Rabi model: bounds on ⟨a†a⟩

A doublet (σz = ±1, σ₊ = σ₋† = |↑⟩⟨↓|) couples to an untruncated oscillator a. In units of a's quantum,
H = a†a + 0.1σz + 0.4(a + a†)(σ₊ + σ₋).
Enclose ⟨a†a⟩ in the lowest of the states that H connects to |0,↑⟩ (no quanta).

Bounds are rounded outwards (lower ones down, upper ones up), and pivots are rounded down. Widths come from the printed numbers.

aσ₋ annihilates |0,↑⟩, and a†σ₋ and a†σ₊ alternately generate |0,↑⟩, |1,↓⟩, |2,↑⟩, |3,↓⟩, |4,↑⟩, …. In this chain d(n) = ⟨n|H|n⟩ and β(n) = ⟨n−1|H|n⟩², counting sites from 0.
|2j,↑⟩: d(2j) = 2j + 0.1, β(2j) = 0.16(2j).
|2j+1,↓⟩: d(2j+1) = (2j+1) − 0.1 = 2j + 0.9, β(2j+1) = 0.16(2j+1).
Thus d = 0.1, 0.9, 2.1, 2.9, 4.1, 4.9, 6.1, 6.9, … and β = 0, 0.16, 0.32, 0.48, 0.64, 0.8, 0.96, 1.12, ….

The lowest state is a trial state for H + εa†a, whose lowest level therefore obeys E(ε) ≤ E(0) + ε⟨a†a⟩. So E(0) is needed from above, and E(±ε) from below. The state ψ = (100, −48, 13, −3) has Σψ² = 12482 and Σdψ² = 1000 + 2073.6 + 354.9 + 26.1 = 3454.6, and the links subtract 2(4800√0.16 + 624√0.32 + 39√0.48) ≥ 4600, so ⟨H⟩ ≤ (3454.6 − 4600)/12482 ≤ −0.0917. Its own value of a†a, (2304 + 338 + 27)/12482 ≈ 0.214, is no bound.

For ε = 0.05, d(2j) = 2.1j + 0.1 and d(2j+1) = 2.1j + 0.95. For any weight q > 0, a link can lower the energy by at most qψ(n)² + (β/q)ψ(n−1)², by a completed square. So H ≥ diag R, with R(n) = d(n) − q(n) − β(n+1)/q(n+1) and q(0) = 0. The weights q(2j) = 0.8(2j) and q(2j+1) = 0.8(2j+1) give
R(2j) = 2.1j + 0.1 − 0.8(2j) − 0.2 = 0.5j − 0.1,
R(2j+1) = 2.1j + 0.95 − 0.8(2j+1) − 0.2 = 0.5j − 0.05.
Beyond site 3, R(n) ≥ R(4) = 0.9 ≥ x = −0.0818, so there the pivots of H − x, eliminated inwards by p(n) = d(n) − x − β(n+1)/p(n+1), are at least q(n). From q(4) = 3.2, rounding down:
p(3): 3.1318 − 0.64/3.2 → 2.9318
p(2): 2.2818 − 0.48/2.9318 → 2.118
p(1): 1.0318 − 0.32/2.118 → 0.8807
p(0): 0.1818 − 0.16/0.8807 → 0.0001
All are positive, so E(0.05) ≥ −0.0818.

For ε = −0.05, d(2j) = 1.9j + 0.1 and d(2j+1) = 1.9j + 0.85. The same q gives R(2j) = 0.3j − 0.1 and R(2j+1) = 0.3j − 0.15. Beyond site 3, R(n) ≥ R(5) = 0.45 ≥ x = −0.1035, and from q(4) = 3.2:
p(3): 2.8535 − 0.64/3.2 → 2.6535
p(2): 2.1035 − 0.48/2.6535 → 1.9226
p(1): 0.9535 − 0.32/1.9226 → 0.787
p(0): 0.2035 − 0.16/0.787 → 0.0001
So E(−0.05) ≥ −0.1035.

Hence ⟨a†a⟩ ≥ (−0.0818 + 0.0917)/0.05 = 0.198 and ⟨a†a⟩ ≤ (−0.0917 + 0.1035)/0.05 = 0.236. With more digits in the energies, and ⟨a†a⟩ ≈ 0.216 as the scale:
last site kept | ε | lower | upper | width/⟨a†a⟩
1 | ±0.1 | −0.16 | 0.57 | 3.4
1 | ±0.01 | −3.24 | 3.64 | 32
1 | ±0.001 | −34.2 | 34.6 | 319
3 | ±0.1 | 0.193 | 0.243 | 0.23
3 | ±0.01 | 0.197 | 0.235 | 0.18
3 | ±0.001 | 0.05 | 0.39 | 1.6
7 | ±0.1 | 0.195 | 0.241 | 0.21
7 | ±0.01 | 0.2135 | 0.2181 | 0.021
7 | ±0.001 | 0.21559 | 0.21605 | 0.0021

The curvature −E″(0) ≈ 0.45 adds about 0.45|ε| to the width at small ε, while errors in the energies are divided by |ε|. From the row with last site 7 and ε = ±0.001, 0.21559 ≤ ⟨a†a⟩ ≤ 0.21605.